A one-dimensional cluster A₃BC with contact forces

The real line holds three bosons A of mass 1, one particle B of mass 5 and one particle C of mass 2. H = Σpᵢ²/2mᵢ + Σgᵢⱼδ(xᵢ − xⱼ) over ten pairs (ħ = 1), where g(AA) = −1, g(AB) = −2, g(AC) = −1 and g(BC) = 0. Is A₃BC stable, and where is the bottom E of its spectrum?

Decimal bounds, including those on the margin of stability, are rounded outwards (lower ones down, upper ones up). Percentages come from the printed bounds.

A pair of reduced mass μ has the cusp exp(−κ|x|), with κ = −μg: κ(AA) = 1 × 1/2 = 1/2, κ(AB) = 2 × 5/6 = 5/3, κ(AC) = 1 × 2/3 = 2/3 and κ(BC) = 0 × 10/7 = 0. So A₂ is bound at −½ × 1/2 × 1 = −1/4, AB is bound at −½ × 5/3 × 2 = −5/3 and AC is bound at −½ × 2/3 × 1 = −1/3.

Hall–Post: the internal kinetic energy is the sum of the pairs' relative ones with weights (mᵢ + mⱼ)/10, and each weight divides that pair's energy. That gives E ≥ −3 × (1/4)/(1/5) − 3 × (5/3)/(3/5) − 3 × (1/3)/(3/10) = −185/12 ≥ −15.4167.

Barta: E is at least the least Hψ/ψ of any positive ψ. The product ψ of the ten cusps cancels every δ, and decays in each gap at the rate a = Σκ of the pairs spanning it. With vᵢ = −∂ᵢ ln ψ/mᵢ, the ten orderings up to reflection have
ordering | a | v | Hψ/ψ = −Σ½mv² | probability
AAABC | 10/3, 17/3, 7, 2 | −10/3, −7/3, −4/3, 1, 1 | −38/3 | 9/98
AAACB | 10/3, 17/3, 7, 5 | −10/3, −7/3, −4/3, 1, 1 | −38/3 | 9/245
AABAC | 10/3, 17/3, 4, 2 | −10/3, −7/3, 1/3, 2, 1 | −104/9 | 9/56
AABCA | 10/3, 17/3, 4, 10/3 | −10/3, −7/3, 1/3, 1/3, 10/3 | −128/9 | 27/280
AACAB | 10/3, 17/3, 5, 5 | −10/3, −7/3, 1/3, 0, 1 | −98/9 | 9/175
AACBA | 10/3, 17/3, 5, 10/3 | −10/3, −7/3, 1/3, 1/3, 10/3 | −128/9 | 27/350
ABAAC | 10/3, 5, 4, 2 | −10/3, −1/3, 1, 2, 1 | −28/3 | 51/280
ABACA | 10/3, 5, 4, 10/3 | −10/3, −1/3, 1, 1/3, 10/3 | −12 | 153/1400
ACAAB | 10/3, 4, 5, 5 | −10/3, −1/3, −1, 0, 1 | −26/3 | 51/700
BAAAC | 5, 5, 4, 2 | −1, 0, 1, 2, 1 | −6 | 17/140
The least value, in AABCA and AACBA, proves E ≥ −128/9 ≥ −14.2223. The probabilities go as 1/Πa, and averaging gives E ≤ −381/35 ≤ −10.8857.

The v need not be a gradient. Squaring ∂ᵢ + mᵢvᵢ proves E ≥ −max Σ½mv² whenever the separation speeds of two neighbours, before and after their exchange, add up to at least −2g: 2 for AA, 4 for AB, 2 for AC and 0 for BC. The optimum rounds to this, with v reversed and negated in mirror images.
ordering | v | Σ½mv²
AAABC | −3.2, −2.2, −1.2, 0.91, 1.01 | 11.35035
AAACB | −3.2, −2.2, −1.2, 1.01, 0.91 | 11.35035
AABAC | −3.17, −2.17, 0.1, 1.99, 1.41 | 11.37205
AABCA | −3.05, −2.05, 0.31, 0.33, 2.91 | 11.3357
AACAB | −3.26, −2.26, −0.05, −0.26, 1.17 | 11.32615
AACBA | −3.06, −2.06, 0.34, 0.32, 2.89 | 11.35125
ABAAC | −3.1, −0.67, 1.06, 2.06, 1.64 | 11.30045
ABACA | −3.04, −0.53, 1.11, 0.71, 3.13 | 11.34165
ACAAB | −3.29, −0.97, −1.18, −0.18, 1.31 | 11.3556
BAAAC | −1.42, 0.15, 1.15, 2.15, 1.83 | 11.37365
In AABAC, for instance, AA has 2 × 1 = 2, AB has 2.27 + 1.73 = 4 with ABAAC, BA has 1.89 + 2.11 = 4 with AAABC and AC has −0.58 + 2.58 = 2 with AABCA. Hence E ≥ −11.37365.

For an upper bound, let the rate in a gap depend freely on the two groups that it separates: a = 3.2 for A–A₂BC, 5.8 for B–A₃C, 2.7 for C–A₃B, 5.4 for A₂–ABC, 5.6 for AB–A₂C, 4.5 for AC–A₂B and 6.8 for BC–A₃.
ordering | probability, rounded to sum to 1 | v | Σ½mv² | contacts Σga
AAABC | 0.0999 | −3.2, −2.2, −1.4, 0.82, 1.35 | 12.02 | −3.2 − 5.4 − 13.6 = −22.2
AAACB | 0.0465 | −3.2, −2.2, −1.4, 0.5, 1.16 | 12.13 | −3.2 − 5.4 − 6.8 = −15.4
AABAC | 0.1509 | −3.2, −2.2, 0.18, 1.8, 1.35 | 11.06 | −3.2 − 10.8 − 9 − 2.7 = −25.7
AABCA | 0.1274 | −3.2, −2.2, 0.18, 0.65, 3.2 | 13.16 | −3.2 − 10.8 − 3.2 = −17.2
AACAB | 0.0565 | −3.2, −2.2, −0.1, −0.2, 1.16 | 10.93 | −3.2 − 5.4 − 5.6 − 11.6 = −25.8
AACBA | 0.1023 | −3.2, −2.2, −0.1, 0.48, 3.2 | 13.25 | −3.2 − 5.4 − 6.4 = −15
ABAAC | 0.1456 | −3.2, −0.48, 1.1, 1.8, 1.35 | 9.744 | −6.4 − 11.2 − 4.5 − 2.7 = −24.8
ABACA | 0.1228 | −3.2, −0.48, 1.1, 0.65, 3.2 | 11.84 | −6.4 − 11.2 − 4.5 − 3.2 = −25.3
ACAAB | 0.0678 | −3.2, −0.65, −1.1, −0.2, 1.16 | 9.532 | −3.2 − 4.5 − 5.6 − 11.6 = −24.9
BAAAC | 0.0803 | −1.16, 0.2, 1.1, 1.8, 1.35 | 7.432 | −11.6 − 5.6 − 4.5 − 2.7 = −24.4
The unrounded entries give E ≤ −11.1596, and sums of 3, 8 and 24 such functions, with identical particles told apart and then symmetrized, give −11.2155, −11.2300 and −11.2365 (1.9 s).

Against E ≤ −11.2365, relative gaps are 37% for Hall–Post, 27% for Barta and 0.96% for the unrounded v, whose bound is −11.3444 (20 ms). Uncertified, the optimum's multipliers (and the trial state) give probability 0.151 (0.154) to AABAC, 0.125 (0.139) to ABAAC and 0.146 (0.131) to AABCA, the trial state's three likeliest orderings, while ⟨δ⟩ is 1.53 (1.51) for AA, 2.26 (2.25) for AB, 1.51 (1.47) for AC and 1.49 (1.60) for BC.

The same bound on the fragments gives thresholds of at least −8.4040 for C + A₃B, at least −5.9728 for A + A₂BC, at least −4.7183 for AC + A₂B, at least −2.9163 for B + A₃C, at least −2.8890 for AB + A₂C, at least −2.5038 for A₂ + ABC and −1 for BC + A₃. So A₃BC is stable, by at least 2.8325, or about 25% of |E|.